Intermediate Hamiltonians for the Deutsch potential

In the continuum in three dimensions, H = −½∇² + V(r) in atomic units, with V(r) = −(1 − e^(−2r))/r. Bound the lowest level E with ℓ = 0 and with ℓ = 1, by splitting off a solvable Coulomb Hamiltonian H₀ and projecting the rest on N functions. Errors, in brackets, are relative to the binding energy.

Bounds are rounded outwards (lower ones down, upper ones up), and the Sturmians' κ and Z in the safe direction. Errors come from the printed numbers.

Write H = H₀ + W with W > 0. By Cauchy–Schwarz, W ≥ Σ|i⟩(B⁻¹)ᵢⱼ⟨j| for any N functions, where Bᵢⱼ = ⟨i|1/W|j⟩. Bazley takes H₀'s lowest eigenstates, so the levels are bounded below by those of an N×N matrix, but capped at the first level of H₀ that is left out. Ritz's upper bound uses ⟨i|W|j⟩ in place of B⁻¹. Integrals and eigenvalues are enclosed in interval arithmetic, and errors are measured from the middle of a validated node count's interval. The tables give that matrix's lowest eigenvalue, the cap, and the resulting bounds.

For ℓ = 0, −0.344280823 < E < −0.344280821, and the next level is between −0.1041 and −0.1040. The base potential −1.05/r leaves W = 0.05/r + e^(−2r)/r. H₀'s levels begin −0.55125, −441/3200 and −49/800, and its first two reduced radial functions are r e^(−21r/20) and (1 − 21r/40)r e^(−21r/40). In the first, ⟨1/W⟩ ≈ 17.2639, whose inverse 0.0579243 replaces ⟨W⟩ = 220521/672400 ≈ 0.327961. For N = 2, with normalized functions, B ≈ [[17.26390, −12.53221], [−12.53221, 113.3162]] and B⁻¹ ≈ [[0.0629806, 0.00696534], [0.00696534, 0.00959520]].
N | matrix's lowest | cap | lower | Ritz | lower, next level
1 | −0.4933 | −441/3200 | −0.494 (43%) | −0.223 (35%) | −0.138 (33%)
2 | −0.4884 | −49/800 | −0.489 (42%) | −0.279 (19%) | −0.129 (24%)
3 | −0.4870 | −441/12800 | −0.487 (41%) | −0.285 (17%) | −0.128 (23%)
4 | −0.4864 | −0.02205 | −0.487 (41%) | −0.287 (17%) | −0.128 (23%)
6 | −0.4859 | −9/800 | −0.486 (41%) | −0.289 (16%) | −0.128 (23%)

The deeper base −5.9/r, tuned for N = 6, has the levels −17.405, −4.35125 and −3481/1800. In its lowest state, ⟨1/W⟩ ≈ 0.0468217, whose inverse 21.3576 replaces ⟨W⟩ = 15817841/476100 ≈ 33.2238. For N = 2, with normalized functions, B ≈ [[0.0468217, −0.0188334], [−0.0188334, 0.202462]] and B⁻¹ ≈ [[22.1878, 2.06395], [2.06395, 5.13119]].
N | matrix's lowest | cap | lower | Ritz | lower, next level
1 | 3.953 | −4.35125 | −4.36 (1170%) | 15.9 (4720%) | −4.36 (4090%)
2 | −0.0936 | −3481/1800 | −1.94 (463%) | 0.149 (143%) | −1.94 (1760%)
3 | −0.34557 | −1.0878125 | −1.088 (216%) | −0.316 (8.2%) | −1.088 (946%)
4 | −0.3552 | −0.6962 | −0.697 (102%) | −0.3375 (2.0%) | −0.697 (570%)
6 | −0.3553 | −3481/9800 | −0.356 (3.4%) | −0.3378 (1.9%) | −0.356 (242%)
The cap sets the lower bound on E at N = 1, 2, 3 and 4.

Bound Coulomb states are not complete, but the Sturmians Sₙ, which are r e^(−κr) times Laguerre polynomials orthonormal in the weight 1/r, are. With a base −Z/r, they make H₀ + ½κ² diagonal, with entries κ(n + 1) − Z for n = 0, 1, …. Projecting W on Sₙ/r then proves E ≥ −½κ² if that diagonal plus B⁻¹ is positive, and no omitted entry is negative. Any Z ≥ 1 keeps W positive, and Z is taken about as large as the omitted entries allow. The Ritz column uses its own κ, at which −½κ² is its result. For N = 1, κ = 0.8342 and Z = 1.66 give the entries −0.8258 and 0.0084, and B⁻¹ ≈ 0.825905 lifts the first to 0.00011. For N = 2, κ = 0.83041 and Z = 2.4 give the entries −1.56959, −0.73918 and 0.09123. Then B ≈ [[0.63212345, −0.059043387], [−0.059043387, 0.65351341]], and the sum [[0.02584318, 0.1441436], [0.1441436, 0.8040335]] has determinant 1.4×10⁻⁶.
N | κ | Z | lower | Sturmian Ritz | time
1 | 0.8342 | 1.66 | −0.3480 (1.1%) | −0.320 (7.1%) | 50 ms
2 | 0.83041 | 2.4 | −0.34480 (0.15%) | −0.3412 (0.89%) | 0.1 s
3 | 0.829848 | 3.3 | −0.344324 (0.013%) | −0.34372 (0.16%) | 0.2 s
4 | 0.8298034 | 4.1 | −0.3442869 (0.0018%) | −0.34417 (0.032%) | 0.3 s
6 | 0.82979629 | 5.8 | −0.34428095 (0.000037%) | −0.3442788 (0.00059%) | 0.5 s
From below, one Sturmian beats the best result with six bound states.

For ℓ = 1, −0.12228792 < E < −0.12228791, and the next level is between −0.05467 and −0.05466. With the base −1.05/r, H₀'s levels begin −441/3200, −49/800 and −441/12800, and its first two reduced radial functions are r²e^(−21r/40) and (1 − 7r/40)r²e^(−7r/20). In the first, ⟨1/W⟩ ≈ 93.1947, whose inverse 0.0107302 replaces ⟨W⟩ ≈ 0.0168121. For N = 2, with normalized functions, B ≈ [[93.1947, −34.7665], [−34.7665, 237.535]] and B⁻¹ ≈ [[0.0113499, 0.00166122], [0.00166122, 0.00445305]].
N | matrix's lowest | cap | lower | Ritz | lower, next level
1 | −0.12708 | −49/800 | −0.1271 (3.9%) | −0.1210 (1.1%) | −0.0613 (12%)
2 | −0.126502 | −441/12800 | −0.1266 (3.5%) | −0.12142 (0.71%) | −0.0568 (3.9%)
3 | −0.12632 | −0.02205 | −0.1264 (3.4%) | −0.12151 (0.64%) | −0.0565 (3.4%)
4 | −0.12623 | −49/3200 | −0.1263 (3.3%) | −0.12156 (0.60%) | −0.0564 (3.2%)
6 | −0.12616 | −441/51200 | −0.1262 (3.2%) | −0.12159 (0.57%) | −0.0564 (3.2%)

The deeper base −3.9/r, tuned for N = 6, has the levels −1.90125, −0.845 and −0.4753125. In its lowest state, ⟨1/W⟩ ≈ 0.430070, whose inverse 2.32520 replaces ⟨W⟩ ≈ 3.01365. For N = 2, with normalized functions, B ≈ [[0.4300696, −0.1600381], [−0.1600381, 1.102535]] and B⁻¹ ≈ [[2.45797, 0.356786], [0.356786, 0.958790]].
N | matrix's lowest | cap | lower | Ritz | lower, next level
1 | 0.4240 | −0.845 | −0.845 (591%) | 1.12 (1020%) | −0.845 (1450%)
2 | −0.0847 | −0.4753125 | −0.476 (289%) | −0.063 (48%) | −0.476 (771%)
3 | −0.12103 | −0.3042 | −0.305 (149%) | −0.1194 (2.4%) | −0.305 (458%)
4 | −0.122446 | −0.21125 | −0.212 (73%) | −0.12208 (0.17%) | −0.212 (288%)
6 | −0.122452 | −0.118828 | −0.12246 (0.14%) | −0.12209 (0.16%) | −0.1189 (118%)
The cap sets the lower bound on E at N = 1, 2, 3 and 4.

With Sturmians, the entries are κ(n + 2) − Z. For N = 1, κ = 0.49499 and Z = 1.48 give the entries −0.49002 and 0.00497, and B⁻¹ ≈ 0.4900297 lifts the first to 9.7×10⁻⁶. For N = 2, κ = 0.49469 and Z = 1.97 give the entries −0.98062, −0.48593 and 0.00876. Then B ≈ [[1.01953488, −0.0149160188], [−0.0149160188, 1.01014699]], and the sum [[0.00043136, 0.014486], [0.014486, 0.50424]] has determinant 7.7×10⁻⁶.
N | κ | Z | lower | Sturmian Ritz | time
1 | 0.49499 | 1.48 | −0.12251 (0.18%) | −0.12202 (0.22%) | 50 ms
2 | 0.49469 | 1.97 | −0.122360 (0.059%) | −0.12214 (0.12%) | 0.1 s
3 | 0.494605 | 2.4 | −0.122318 (0.025%) | −0.122210 (0.064%) | 0.2 s
4 | 0.494569 | 2.9 | −0.122300 (0.0099%) | −0.122247 (0.033%) | 0.4 s
6 | 0.4945499 | 3.9 | −0.1222899 (0.0016%) | −0.122276 (0.0097%) | 0.5 s
From below, two Sturmians beat the best result with six bound states.